Whole electrons as constraints: oxalyl fluoride (C₂F₂O₂) as the C1–O1 bond stretches, (8e, 7o)

The model geometry is planar C2h, with these bond lengths in Å: C1–F1, C2–F2 1.34; C1–O1, C2–O2 1.18; C1–C2 1.53. Angles: F1–C1–C2 110°, O1–C1–C2 128°. Dihedral: F1–C1–C2–F2 180°. From there C1–O1 is set to r = 1.18, 2, 2.4 and 2.9 Å, the pieces moving rigidly. At each point H is the Coulomb Hamiltonian of 8 electrons in the 7 active orbitals of a ¹A′ CASSCF/6-31G solution, with 19 inner orbitals (18 a′, 1 a″) kept full. This finite model is defined by its integrals in double precision, and its lower bounds say nothing about the continuum.

The active orbitals are rotated to diagonalize their Löwdin population on one side of the bond, A (F1, C1, C2, F2 and O2), assigned to A if that exceeds ½, and made natural within each side. At 2.9 Å, A has orbitals 1, 2, 3, 4 and 5 of these (Cs labels):
1 (a″): F1 2pπ
2 (a″): π(C2–O2); O2 2p 60%, C2 2p 36%
3 (a″): π on C1; C1 2p 86%
4 (a′): on C1; C1 2p 58%, C1 2s 32%
5 (a″): π*(C2–O2); C2 2p 56%, O2 2p 32%
6 (a′): O1 2p
7 (a″): O1 2pπ

E(r) is H's lowest singlet eigenvalue, in millihartree (mEh) from −424.254 hartree, and the stretching energy is E(2.9 Å) − E(1.18 Å). Do the density-matrix lower bounds share out fractions of an electron, and what does it buy to forbid that?

Energy bounds are rounded outwards (lower ones down, upper ones up). The gaps and percentages that follow come from the printed numbers.

⟨H⟩ is linear in the one- and two-electron density matrices (the moments), so its minimum under conditions that every state obeys is a lower bound, here certified in interval arithmetic. The minimizing moments are called the optimum. With annihilators a, occupations n = a†a and their total N, ⟨B†B⟩ ≥ 0 for any linear combination B of monomials aa (D), a†a† (Q) or a†a (G). For aaa (T1) or a†aa (T2), the three-electron terms cancel in ⟨B†B + BB†⟩ ≥ 0. The moments are spin-invariant, and obey the sum rules ⟨X(N − 8)⟩ = ⟨XS_z⟩ = 0 for X = 1 or a†a.

A count K, meaning a sum of occupations with integer coefficients, has integer eigenvalues, so ⟨(K − j)(K − j − 1)⟩ ≥ 0 for every whole j. This cut is linear in the moments. It says that if ⟨K⟩ has the fractional part f, then K's variance is at least f(1 − f), where G only asks for 0.

Full CI gives a numerically exact trial state Ψ, and a stretching energy of 218.271 mEh. Each lower bound below is followed by its gap to the trial energy, as a share of that. N_A counts the active electrons on A, and is listed by its mean and variance (rounded and uncertified).
r | E ≤ | N_A in Ψ | E ≥ by DQG | its N_A | E ≥ by DQG+T1+T2 | its N_A
1.18 Å | −0.186 | 5.695, 0.611 | −3.07 (1.3%) | 5.696, 0.597 | −0.287 (0.046%) | 5.695, 0.610
2 Å | 177.291 | 5.906, 0.206 | 166.94 (4.7%) | 5.885, 0.192 | 175.721 (0.72%) | 5.896, 0.200
2.4 Å | 209.624 | 5.983, 0.061 | 202.61 (3.2%) | 5.974, 0.064 | 209.210 (0.19%) | 5.980, 0.061
2.9 Å | 218.085 | 5.999, 0.011 | 214.65 (1.6%) | 5.996, 0.013 | 218.009 (0.035%) | 5.998, 0.011
At 2.9 Å neither optimum clearly breaks the cut for N_A, but other counts can still be too sharp.

At 2.9 Å, Ψ has the leading weights |2211011⟩ 0.947, |2011211⟩ 0.030, |2111111⟩ 0.0056, |2210021⟩ 0.0053 (digits are occupations), and the mean occupations 2.00, 1.92, 1.00, 1.00, 0.07, 1.00, 1.00. The DQG optimum has 2.00, 1.92, 0.99, 1.01, 0.08, 1.00, 1.00. A search over coefficients 0 and ±1 now adds, at first one at a time, cuts that are violated by over 0.001 (n with no arrow counts both spins). Each line describes the optimum under the cuts above it, only the first few are shown, and a sum marked ≈ was taken before rounding. From DQG, each line's cut is the best of up to six tried.

From DQG, where E ≥ 214.65:
K = n₂↑ + n₄↓ + n₆ − n₂↓ has the mean 1.505 and the variance 0.231, below 0.505×0.495 = 0.250 (in Ψ, 1.500 and 0.256). Imposing ⟨(K − 1)(K − 2)⟩ ≥ 0 gives E ≥ 214.80, with 4.4% of the gap closed.
K = n₄↑ + n₆↑ + n₇↑ has the mean 1.507 and the variance 0.238, below 0.507×0.493 = 0.250 (in Ψ, 1.500 and 0.250). Imposing ⟨(K − 1)(K − 2)⟩ ≥ 0 gives E ≥ 215.02, with 11% of the gap closed so far.
K = n₂↑ + n₃↓ + n₅↓ + n₇ − n₂↓ − n₅↑ has the mean 1.4968 and the variance 0.2401, below 0.4968×0.5032 = 0.2500 (in Ψ, 1.5019 and 0.2647). Imposing ⟨(K − 1)(K − 2)⟩ ≥ 0 gives E ≥ 215.04, with 11% of the gap closed so far.
K = n₂↑ + n₅↑ + n₇↑ has the mean 1.500 and the variance 0.239, below 0.500×0.500 = 0.250 (in Ψ, 1.499 and 0.252). Imposing ⟨(K − 1)(K − 2)⟩ ≥ 0 gains next to nothing.
K = n₄ + n₆ + n₇ has the mean 3.0215 and the variance 0.0162, below 0.0215×0.9785 = 0.0210 (in Ψ, 3.0004 and 0.0006). Imposing ⟨(K − 3)(K − 4)⟩ ≥ 0 gives E ≥ 215.10, with 13% of the gap closed so far.

At 2 Å, the orbitals are 1 [F1 2pπ, a″], 2 [π(C2–O2), a″], 3 [on C1, a′], 4 [mixed π, a″], 5 [π*(C2–O2), a″], 6 [O1 2pπ, a″] and 7 [O1 2p, a′], with the first 5 on A. Ψ has the leading weights |2211011⟩ 0.717, |2201012⟩ 0.102, |2221010⟩ 0.050, |2210021⟩ 0.038, and the mean occupations 2.00, 1.92, 0.97, 0.94, 0.08, 1.06, 1.03. The DQG optimum has 2.00, 1.91, 0.98, 0.91, 0.08, 1.09, 1.03.

From DQG, where E ≥ 166.94:
K = n₃↑ + n₆↑ + n₇↑ has the mean 1.5492 and the variance 0.2376, below 0.5492×0.4508 = 0.2476 (in Ψ, 1.5325 and 0.2490). Imposing ⟨(K − 1)(K − 2)⟩ ≥ 0 gives E ≥ 167.26, with 3.1% of the gap closed.
K = n₃↑ + n₇↑ − n₄↓ has the mean 0.549 and the variance 0.237, below 0.549×0.451 = 0.248 (in Ψ, 0.531 and 0.254). Imposing ⟨K(K − 1)⟩ ≥ 0 gives E ≥ 167.50, with 5.4% of the gap closed so far.
K = n₃ + n₇ has the mean 2.0115 and the variance 0.0024, below 0.0115×0.9885 = 0.0114 (in Ψ, 2.0015 and 0.0079). Imposing ⟨(K − 2)(K − 3)⟩ ≥ 0 gives E ≥ 167.55, with 5.9% of the gap closed so far.
K = n₂↑ + n₅↑ + n₆↑ has the mean 1.5404 and the variance 0.2415, below 0.5404×0.4596 = 0.2484 (in Ψ, 1.5298 and 0.2499). Imposing ⟨(K − 1)(K − 2)⟩ ≥ 0 gives E ≥ 167.63, with 6.7% of the gap closed so far.

The lower bounds after up to 28 such cuts each (at most 12 a round), with the share of each gap that the cut for N_A alone closes, and that all of them close (– if the search found none violated by over 0.001 at the start, or there was no gap):
r | DQG and cuts | N_A alone | all cuts | DQG+T1+T2 and cuts | N_A alone | all cuts
1.18 Å | −3.07 (1.3%) | – | 0% | −0.287 (0.046%) | – | –
2 Å | 167.64 (4.4%) | – | 6.8% | 175.721 (0.72%) | – | –
2.4 Å | 203.07 (3.0%) | – | 6.6% | 209.210 (0.19%) | – | –
2.9 Å | 215.23 (1.3%) | – | 17% | 218.009 (0.035%) | – | –

At 2.9 Å, DQG with cuts (6.6 s, the whole search included) is still looser than DQG+T1+T2 without (2.1 s). In this orbital space the stretching energy is at least 214.65 − (−0.186) = 214.836 mEh by DQG, and at least 218.009 − (−0.186) = 218.195 by DQG+T1+T2.